Quantum Max Cut on a graph with 7 vertices and 16 edges

On 7 qubits, hᵢⱼ = (1 − SWAPᵢⱼ)/2 projects on a singlet. Bound the top eigenvalue λ of Σ hᵢⱼ over the 16 edges 1–2, 1–4, 1–6, 1–7, 2–3, 2–4, 2–6, 3–4, 3–5, 3–6, 4–5, 4–6, 4–7, 5–6, 5–7, 6–7.

Bounds are rounded outwards (lower ones down, upper ones up). Percentages come from the printed bounds, and the share of λ that the matching achieves is rounded down.

Any state's score bounds λ from below. A maximum cut, {1,3,6,7} | {2,4,5}, misses 1–6, 1–7, 2–4, 3–6, 4–5, 6–7, and scores 10/2 as a product state. Singlets on the matching 1–7, 2–6, 3–5 leave 1/4 on the other edges, and score 3 + 13/4 = 6.25.

From above, a star of d edges has Σh ≤ (d+1)/2, so the positive parts of 2⟨h⟩ − 1 form a fractional matching. Its dual, yᵢ + yⱼ ≥ 1 with y = 1/2 on every vertex, gives λ ≤ (16 + 3.5)/2 = 9.75.

Squares of Hermitian operators are nonnegative, and expand by h² = h and {hᵢⱼ, hᵢₖ} = (hᵢⱼ + hᵢₖ − hⱼₖ)/2. Images are under the 20 symmetries generated by (2 7)(3 5), (4 6) and (1 2 3 5 7).
  (2 − (h₁₂ + h₁₄ + h₁₆ + h₁₇))² = 4 − 1.5(h₁₂ + h₁₄ + h₁₆ + h₁₇) − 0.5(h₂₄ + h₂₆ + h₂₇ + h₄₆ + h₄₇ + h₆₇), weight 8, 5 images
  (5 − 2(h₁₄ + h₂₄ + h₃₄ + h₄₅ + h₄₆ + h₄₇))² ≤ 25 − 6(h₁₄ + h₂₄ + h₃₄ + h₄₅ + h₄₆ + h₄₇) − 2(h₁₂ + h₁₆ + h₁₇ + h₂₃ + h₂₆ + h₃₅ + h₃₆ + h₅₆ + h₅₇ + h₆₇) (non-edges dropped), weight 1, 2 images
The weighted sum is ≥ 0, with constant 5×8×4 + 2×25 = 210. Dropping non-edges, each coefficient of −h should reach 28:
  1–2, 1–7, 2–3, 3–5, 5–7: 2×8×1.5 + 2×2 = 28
  10 edges like 1–4: 8×1.5 + 2×8×0.5 + 6 + 2 = 28
  4–6: 5×8×0.5 + 2×6 = 32
So λ ≤ 210/28 = 7.5.

Diagonalization certifies 6.80901 ≤ λ ≤ 6.80902. Measured from the lower end, the stars are 43% off and these squares 10%. At level k of a hierarchy, a semidefinite program finds the best sum of squares of degree-k polynomials in Paulis or swaps:
  Pauli level 1 (4 moments): λ ≤ 8.3568, 23% off
  swap level 1 (15 moments): λ ≤ 7.1166, 4.5% off
  Pauli level 2 (15 moments): λ ≤ 7.1165, 4.5% off
  swap level 2 (25 moments, 0.1 s): λ ≤ 6.80902, <0.001% off

Uncertified ⟨h⟩ at swap level 1 (in brackets, one of several top eigenstates, symmetrized), for one edge of each symmetry class: 0.52 (0.36) on 1–2, 0.45 (0.50) on 1–4, 0.00 (0.00) on 4–6. The relaxation puts 7.875 on the 21 pairs within {1…7}, where a total spin ≥ 1/2 allows (7 − 1)(7 + 3)/8 = 7.5. That constraint alone gives 6.9326, closing 60% of the gap.

Total spin 7/2 scores 0. For each lower total spin S, the top eigenvalue, and its bound from swap level 1 with ⟨hS²⟩ = S(S+1)⟨h⟩ imposed:
  S = 5/2, irrep [6,1], dimension 7 − 1 = 6: 3.5; bound 3.501
  S = 3/2, irrep [5,2], dimension 21 − 7 = 14: 6; bound 6.001
  S = 1/2, irrep [4,3], dimension 35 − 21 = 14: x/2 ≈ 6.809, where x² − 25x + 155 = 0; bound 6.823
Only S = 1/2 has a bound reaching λ.

By the printed squares alone, the matching achieves 6.25/7.5 ≥ 83.3% of λ.